Gap of an XYZ ferromagnet at its factorizing field on the body-centred cubic lattice

Spins ½ sit on the body-centred cubic lattice (each site has 8 neighbours). H sums a term h over the bonds: P + 2Q, where P projects on |↑↑⟩ − 2|↓↓⟩ and Q on the singlet. Bound the least nonzero level Δ in the limit of large tori.

All bounds are rounded outwards (lower ones down, upper ones up). The percentage width comes from the printed bounds.

In Pauli matrices, h = 3/4 − (7/10)XX′ − (3/10)YY′ − (1/4)ZZ′ − (3/20)(Z + Z′). The two uniform products of |↑⟩ ± (√2/2)|↓⟩ have zero energy, and overlap by 1/3 per site.

Upper bounds. Call one ground state's spin 0 and the orthogonal spin 1. Then h gives 01 the energy 7/5 and 11 the energy 1/5, with amplitude −3/5 for 01 ↔ 10 and −√2/5 for 01 ↔ 11. Waves of a few flips become orthogonal to both ground states on large tori. One flip spread evenly over all sites costs 8 × 4/5 = 32/5. The normalized uniform waves of one flip and two on bonds have the matrix [[32/5,−4√2/5], [−4√2/5,99/5]], whose lowest level gives Δ ≤ 6.31. Bloch waves of all configurations within 1, 2, 3 moves of one flip (5, 46, 486 per cell, 0.3 s) give 6.31, 6.30, 6.29, and 98.9% of the best one's weight is on single flips. Allowing up to 4 moves gains nothing in the first 3 digits.

Lower bounds come from H² ≥ γH. In H², products of disjoint bonds are ≥ 0, and adjacent ones obey {h,h′} ≥ −c(h + h′), with c set by the worse parity sector of three spins:
on ↓↑↑, ↑↓↑, ↑↑↓, ↓↓↓: h + h′ = [[6,−5,0,−2], [−5,10,−5,0], [0,−5,6,−2], [−2,0,−2,8]]/5, {h,h′} = [[10,−30,29,−18], [−30,50,−30,20], [29,−30,10,−18], [−18,20,−18,32]]/25, c = 19/30
Also h ≤ h² ≤ 2h. So each bond is left with γ = 1 − 14 × 19/30 ≈ −7.9, which proves nothing.

Knabe's argument squares the star of bonds at each site, which counts each adjacent pair once and each h² twice. The star of 8 has gap ≥ 1.075. Then each bond is left with γ = 1.075 + 1.075 − 2, and Δ ≥ 3/20.
The squares of bonds have gap ≥ 1.238 (a root of 25x³ − 275x² + 832x − 656). Square each instead, with weight 1/3 so that no product is overcounted, correct the count of h², and pay c for the adjacent pairs left over. Then each bond is left with γ = 4 × 1.238 − 6 − 6 × 19/30 ≈ −4.8, which proves nothing.

A semidefinite program instead splits H² − γH, sharing out its nearby products and each P and Q among clusters so that every cluster's operator is ≥ 0:
clusters added | shapes so far | unknown weights | Δ ≥ | seconds
three connected sites | 3 | 6 | fails (≈ −7.0) | 0.02
a site with its neighbours and all their mutual bonds | 4 | 11 | 0.913 | 3
loops of 4 sites | 6 | 20 | 2.78 | 3
all connected sets of 4 | 16 | 89 | 2.80 | 4
all connected sets of 5 | 77 | 809 | 4.54 | 9
two loops with a common bond, up to 7 sites | 82 | 924 | 5.58 | 8
Without the products of disjoint bonds, the last row would give 0.913.

So 5.58 ≤ Δ ≤ 6.29, a width of 11% of the upper bound.